Gap at charge neutrality of a Dirac cone in a hexagonal superlattice with plane group p6mm

In the infinite plane, H = σ·p + U + mσz with p = −i∇ and

U = −0.2 C₁ + 0.05 C₂
m = 0.2
C₁ = cos x + cos y + cos(x − y)
C₂ = cos 2x + cos 2y + cos(2x − 2y)

The coordinates are the phases of the reciprocal basis vectors b₁ and b₂, the second anticlockwise of the first, and energies are in units of ħ|b₁| times the cone's velocity. Reciprocal vectors G = (h, j) have integer entries, and |G|² = h² + hj + j². Number the bands in order as …, −1, 1, …, continuing from the bare cones. Bound Δ = min E₁(k) − max E₋₁(k).

Bounds, including those on ‖W‖ and |k| below, are rounded outwards (lower ones down, upper ones up). Percentages and bounds on Δ come from the printed numbers.

Subdivision bounds the two entries of W = U + mσz: −0.26 ≤ 0.2 − 0.2 C₁ + 0.05 C₂ ≤ 0.56 and −0.66 ≤ −0.2 − 0.2 C₁ + 0.05 C₂ ≤ 0.16. So ‖W‖ ≤ 0.66.

H has no lowest level, so a truncated matrix A gives no bound by itself. In the window |E| < 0.57, and for |k| ≤ 0.578, an omitted wave keeps a margin d = |G| − 0.578 − 0.66 − 0.57. If every d is positive, the omitted block of H − E has an inverse between ±1/d, even while W is being switched on. So by the Schur complement, with N states kept, bands −1 and 1 lie between levels N/2 and N/2 + 1 of A − R and the same levels of A + R, where R = Σ W|p⟩⟨p|W/d over the omitted states. A bound counts only if it falls inside the window. Where a coarse search puts the edges:

states | least d | E₋₁ at Γ, in A | certified | E₁ at Γ, in A | certified
14 | (√3 − 0.578) − 1.23 ≈ −0.08 | −0.1851 | no bound | 0.1682 | no bound
38 | (√7 − 0.578) − 1.23 ≈ 0.84 | −0.18296 | [−0.18325, −0.18266] | 0.16816 | [0.16799, 0.16834]
86 | (√13 − 0.578) − 1.23 ≈ 1.80 | −0.18288 | [−0.18289, −0.18288] | 0.16815 | [0.16814, 0.16815]

In A, E₋₁ is too low with 14 or 38 states, and E₁ is too high with 38 states. The lattice's symmetries, with the spin turned to match and time reversed for each reflection, leave 1/12 of the zone, a triangle with corners Γ = (0, 0), M = (1/2, 0) and K = (1/3, 1/3).

k | bare cones | E₋₁ | E₁
Γ | 0, 0 | [−0.183, −0.182] | [0.168, 0.169]
M | −0.50, 0.50 | [−0.477, −0.476] | [0.441, 0.442]
K | −0.58, 0.58 | [−0.496, −0.495] | [0.470, 0.471]

A is affine in k. On a triangle, the top Ritz value of A + R in the centre's states up to band −1 is convex, and so greatest at a corner. Six triangles give E₋₁ ≤ −0.173:

corners | top Ritz value there
Γ, (1/8, 0), (1/24, 1/24) | −0.173, −0.209, −0.193
(1/24, 1/24), (1/8, 0), (1/12, 1/12) | −0.192, −0.214, −0.225
(1/12, 1/12), (1/4, 0), (1/6, 1/6) | −0.221, −0.287, −0.320
(1/8, 0), (1/4, 0), (1/12, 1/12) | −0.214, −0.290, −0.221
(1/6, 1/6), M, K | −0.315, −0.456, −0.478
(1/4, 0), M, (1/6, 1/6) | −0.292, −0.467, −0.308

For E₁, add to A − R a large multiple of the projector on the centre's states up to band −1. By its rank, the least eigenvalue is still at most the level that bounds E₁. That is concave, and so least at a corner. Six triangles give E₁ ≥ 0.158:

corners | least eigenvalue there
Γ, (1/8, 0), (1/24, 1/24) | 0.158, 0.195, 0.179
(1/24, 1/24), (1/8, 0), (1/12, 1/12) | 0.177, 0.199, 0.210
(1/12, 1/12), (1/4, 0), (1/6, 1/6) | 0.206, 0.271, 0.303
(1/8, 0), (1/4, 0), (1/12, 1/12) | 0.199, 0.274, 0.206
(1/6, 1/6), M, K | 0.299, 0.421, 0.456
(1/4, 0), M, (1/6, 1/6) | 0.277, 0.433, 0.292

Conversely, E₋₁ ≥ −0.1828869 at Γ and E₁ ≤ 0.1681493 there too, so Δ ≤ 0.3510362. The slack is the distance to that, as a share of its size. Now bisect the worst cell repeatedly, each half keeping its parent's bound if that is better.

triangles | max E₋₁ ≤ | min E₁ ≥ | Δ ≥ | slack | time
6 + 6 | −0.173 | 0.158 | 0.331 | 5.7% | 0.1 s
24 + 24 | −0.1828829 | 0.1681456 | 0.3510285 | 0.0022% | 0.5 s

So 0.3510285 ≤ Δ ≤ 0.3510362. Discarding the cells whose bounds rule them out puts the maximum within 0.0023 of Γ and the minimum within 0.0023 of Γ, up to symmetry.